Ground-state bootstrap of a tetrahedron of double wells

On the whole of ℝ⁴, with ħ = 1, H = ½(p_x² + p_y² + p_z² + p_w²) + V and
  V = −0.5(x² + y² + z² + w²) + 0.5(x⁴ + y⁴ + z⁴ + w⁴) + [(x − w)⁴ + (x − y)⁴ + (x − z)⁴ + (y − w)⁴ + (y − z)⁴ + (z − w)⁴].
Bound the ground energy E₀ on both sides.

Bounds, including derived ones, are rounded outwards (lower ones down, upper ones up). Widths, growth factors and percentages come from the printed numbers, and keep two significant digits.

Expanded, V = 3.5x⁴ − 4x³y − 4x³z − 4x³w + 6x²y² + 6x²z² + 6x²w² − 4xy³ − 4xz³ − 4xw³ + 3.5y⁴ − 4y³z − 4y³w + 6y²z² + 6y²w² − 4yz³ − 4yw³ + 3.5z⁴ − 4z³w + 6z²w² − 4zw³ + 3.5w⁴ − 0.5x² − 0.5y² − 0.5z² − 0.5w². The ground state is invariant under (x, y, z, w) → (−x, −y, −z, −w), (z, w) → (w, z), (y, z) → (z, y) and (x, y) → (y, x). The partial derivatives of V are
  V_x = 14x³ − 12x²y − 12x²z − 12x²w + 12xy² + 12xz² + 12xw² − 4y³ − 4z³ − 4w³ − x
  V_y = −4x³ + 12x²y − 12xy² + 14y³ − 12y²z − 12y²w + 12yz² + 12yw² − 4z³ − 4w³ − y
  V_z = −4x³ + 12x²z − 12xz² − 4y³ + 12y²z − 12yz² + 14z³ − 12z²w + 12zw² − 4w³ − z
  V_w = −4x³ + 12x²w − 12xw² − 4y³ + 12y²w − 12yw² − 4z³ + 12z²w − 12zw² + 14w³ − w
Stationarity, ⟨[H, O]⟩ = 0, gives
  O = xp_x: ⟨p_x²⟩ = 14⟨x⁴⟩ − 12⟨x³y⟩ − 12⟨x³z⟩ − 12⟨x³w⟩ + 12⟨x²y²⟩ + 12⟨x²z²⟩ + 12⟨x²w²⟩ − 4⟨xy³⟩ − 4⟨xz³⟩ − 4⟨xw³⟩ − ⟨x²⟩
So E₀ = ⟨ε⟩, with ε = 10.5x⁴ − 12x³y − 12x³z − 12x³w + 18x²y² + 18x²z² + 18x²w² − 12xy³ − 12xz³ − 12xw³ + 10.5y⁴ − 12y³z − 12y³w + 18y²z² + 18y²w² − 12yz³ − 12yw³ + 10.5z⁴ − 12z³w + 18z²w² − 12zw³ + 10.5w⁴ − x² − y² − z² − w².

Every state has ⟨O†O⟩ ≥ 0, and the ground state also has ⟨O†[H, O]⟩ ≥ 0, as O cannot lower its energy. For O = ∂_x + W, with a polynomial W, these are ⟨P⟩ ≥ 0 and ⟨N⟩ ≥ 0, where
  P = xV_x + W² − W_x, N = ½V_xx − 2WV_x + 0.5|∇W|², and likewise in the other variables.

From below:
  O = ∂_x + 2.3x − 0.6y − 0.6z − 0.6w: P₁ = 14x⁴ − 12x³y − 12x³z − 12x³w + 12x²y² + 12x²z² + 12x²w² − 4xy³ − 4xz³ − 4xw³ + 4.29x² − 2.76xy − 2.76xz − 2.76xw + 0.36y² + 0.72yz + 0.72yw + 0.36z² + 0.72zw + 0.36w² − 2.3
  O = ∂_y − 0.6x + 2.3y − 0.6z − 0.6w: P₂ = −4x³y + 12x²y² − 12xy³ + 14y⁴ − 12y³z − 12y³w + 12y²z² + 12y²w² − 4yz³ − 4yw³ + 0.36x² − 2.76xy + 0.72xz + 0.72xw + 4.29y² − 2.76yz − 2.76yw + 0.36z² + 0.72zw + 0.36w² − 2.3
  O = ∂_z − 0.6x − 0.6y + 2.3z − 0.6w: P₃ = −4x³z + 12x²z² − 12xz³ − 4y³z + 12y²z² − 12yz³ + 14z⁴ − 12z³w + 12z²w² − 4zw³ + 0.36x² + 0.72xy − 2.76xz + 0.72xw + 0.36y² − 2.76yz + 0.72yw + 4.29z² − 2.76zw + 0.36w² − 2.3
  O = ∂_w − 0.6x − 0.6y − 0.6z + 2.3w: P₄ = −4x³w + 12x²w² − 12xw³ − 4y³w + 12y²w² − 12yw³ − 4z³w + 12z²w² − 12zw³ + 14w⁴ + 0.36x² + 0.72xy + 0.72xz − 2.76xw + 0.36y² + 0.72yz − 2.76yw + 0.36z² − 2.76zw + 4.29w² − 2.3
  ε − 0.5P₁ − 0.5P₂ − 0.5P₃ − 0.5P₄ = 3.5x⁴ − 4x³y − 4x³z − 4x³w + 6x²y² + 6x²z² + 6x²w² − 4xy³ − 4xz³ − 4xw³ + 3.5y⁴ − 4y³z − 4y³w + 6y²z² + 6y²w² − 4yz³ − 4yw³ + 3.5z⁴ − 4z³w + 6z²w² − 4zw³ + 3.5w⁴ − 3.685x² + 2.04xy + 2.04xz + 2.04xw − 3.685y² + 2.04yz + 2.04yw − 3.685z² + 2.04zw − 3.685w² + 4.6
This is 3.1 plus a sum of squares, whose exact Gram matrix has size 11.
Hence E₀ ≥ 3.1.

From above:
  O = ∂_x + 3.9x − 0.3y − 0.3z − 0.3w: N₅ = −109.2x⁴ + 102x³y + 102x³z + 102x³w − 100.8x²y² − 14.4x²yz − 14.4x²yw − 100.8x²z² − 14.4x²zw − 100.8x²w² + 38.4xy³ + 7.2xy²z + 7.2xy²w + 7.2xyz² + 7.2xyw² + 38.4xz³ + 7.2xz²w + 7.2xzw² + 38.4xw³ − 2.4y⁴ − 2.4y³z − 2.4y³w − 2.4yz³ − 2.4yw³ − 2.4z⁴ − 2.4z³w − 2.4zw³ − 2.4w⁴ + 28.8x² − 12.6xy − 12.6xz − 12.6xw + 6y² + 6z² + 6w² + 7.24
  O = ∂_y − 0.3x + 3.9y − 0.3z − 0.3w: N₆ = −2.4x⁴ + 38.4x³y − 2.4x³z − 2.4x³w − 100.8x²y² + 7.2x²yz + 7.2x²yw + 102xy³ − 14.4xy²z − 14.4xy²w + 7.2xyz² + 7.2xyw² − 2.4xz³ − 2.4xw³ − 109.2y⁴ + 102y³z + 102y³w − 100.8y²z² − 14.4y²zw − 100.8y²w² + 38.4yz³ + 7.2yz²w + 7.2yzw² + 38.4yw³ − 2.4z⁴ − 2.4z³w − 2.4zw³ − 2.4w⁴ + 6x² − 12.6xy + 28.8y² − 12.6yz − 12.6yw + 6z² + 6w² + 7.24
  O = ∂_z − 0.3x − 0.3y + 3.9z − 0.3w: N₇ = −2.4x⁴ − 2.4x³y + 38.4x³z − 2.4x³w + 7.2x²yz − 100.8x²z² + 7.2x²zw − 2.4xy³ + 7.2xy²z − 14.4xyz² + 102xz³ − 14.4xz²w + 7.2xzw² − 2.4xw³ − 2.4y⁴ + 38.4y³z − 2.4y³w − 100.8y²z² + 7.2y²zw + 102yz³ − 14.4yz²w + 7.2yzw² − 2.4yw³ − 109.2z⁴ + 102z³w − 100.8z²w² + 38.4zw³ − 2.4w⁴ + 6x² − 12.6xz + 6y² − 12.6yz + 28.8z² − 12.6zw + 6w² + 7.24
  O = ∂_w − 0.3x − 0.3y − 0.3z + 3.9w: N₈ = −2.4x⁴ − 2.4x³y − 2.4x³z + 38.4x³w + 7.2x²yw + 7.2x²zw − 100.8x²w² − 2.4xy³ + 7.2xy²w − 14.4xyw² − 2.4xz³ + 7.2xz²w − 14.4xzw² + 102xw³ − 2.4y⁴ − 2.4y³z + 38.4y³w + 7.2y²zw − 100.8y²w² − 2.4yz³ + 7.2yz²w − 14.4yzw² + 102yw³ − 2.4z⁴ + 38.4z³w − 100.8z²w² + 102zw³ − 109.2w⁴ + 6x² − 12.6xw + 6y² − 12.6yw + 6z² − 12.6zw + 28.8w² + 7.24
  −ε − 0.13N₅ − 0.13N₆ − 0.13N₇ − 0.13N₈ = 4.632x⁴ − 5.628x³y − 5.628x³z − 5.628x³w + 8.208x²y² + 8.208x²z² + 8.208x²w² − 5.628xy³ − 5.628xz³ − 5.628xw³ + 4.632y⁴ − 5.628y³z − 5.628y³w + 8.208y²z² + 8.208y²w² − 5.628yz³ − 5.628yw³ + 4.632z⁴ − 5.628z³w + 8.208z²w² − 5.628zw³ + 4.632w⁴ − 5.084x² + 3.276xy + 3.276xz + 3.276xw − 5.084y² + 3.276yz + 3.276yw − 5.084z² + 3.276zw − 5.084w² − 3.7648
This is −5.8 plus a sum of squares, whose exact Gram matrix has size 11.
Hence E₀ ≤ 5.8.

Give weight 1 to x, y, z and w and weight 2 to each momentum. Both conditions, for all O up to a total weight, and stationarity, for products of two such O, form a semidefinite program in the moments. Its least and greatest ⟨H⟩ bound E₀, and its duals are checked exactly. The width between the bounds is relative to the zero-point energy, E₀ − min V ≈ 4.60.

constraints | free moments | lower | upper | width | seconds
⟨V⟩ with position moments only | 7 | −0.5001 | none | — | 0.07
weight 2, without ⟨O†[H, O]⟩ ≥ 0 | 7 | 3.12 | none | — | 0.1
weight 2 (19 operators) | 7 | 3.12 | 5.33 | 0.48 | 0.2
weight 3 (55 operators) | 18 | 4.0893 | 4.24 | 0.033 | 0.7
weight 4 (140 operators) | 40 | 4.099144 | 4.1018 | 5.8×10⁻⁴ | 2
weight 5 (316 operators) | 83 | 4.09923191 | 4.0992400 | 1.8×10⁻⁶ | 15
weight 6 (660 operators) | 161 | 4.09923258 | 4.09923264 | 1.3×10⁻⁸ | 190

Trial states give E₀ ≤ 4.75 (Hartree product) and E₀ ≤ 4.09923276 (20 oscillator states a variable). The bootstrap's upper bound passes the first at weight 3.

With constraints left out at weight 4, each bound's distance from the opposite end of the best interval, [4.09923258, 4.09923264], grows by the factor in brackets:

restriction | lower | upper
momenta appear in no product | 4.070 (×330) | 5.22 (×440)
no product of two momenta | 4.09852 (×8.0) | 4.1024 (×1.2)
no O above weight 2 mixes three variables | 4.09905 (×2.1) | 4.1036 (×1.7)
⟨O†O⟩ only without momenta | 3.17 (×10000) | 4.28 (×70)
⟨O†O⟩ only to weight 3 | 4.0908 (×95) | 4.140 (×16)

The same constraints bound other means. The further columns are uncertified.

mean of | certified at weight 4 | a loose optimum at weight 2, without ⟨O†[H, O]⟩ ≥ 0 | Hartree product state
x² | [0.2812, 0.2835] | 0.3888 | 0.20
xy | [0.1419, 0.1442] | 0.22 | 0.047
x⁴ | [0.2180, 0.2200] | 0.2560 | 0.11
p_x² | [1.4604, 1.4616] | 1.17 | 1.65

The loose optimum has ⟨x⁴⟩/⟨x²⟩² = 1.69, while the true ratio is in [2.712, 2.783]. The variance of x is at least 0.281, so the dipole sum rule makes its polarizability at least 4 × 0.281² ≥ 0.315. A Gaussian with variances 0.15, 0.15, 0.15 and 0.15, centred at (0.22, 0.22, 0.22, 0.22), gives E₀ ≤ 4.784, above the best upper bound by 15% of the zero-point energy.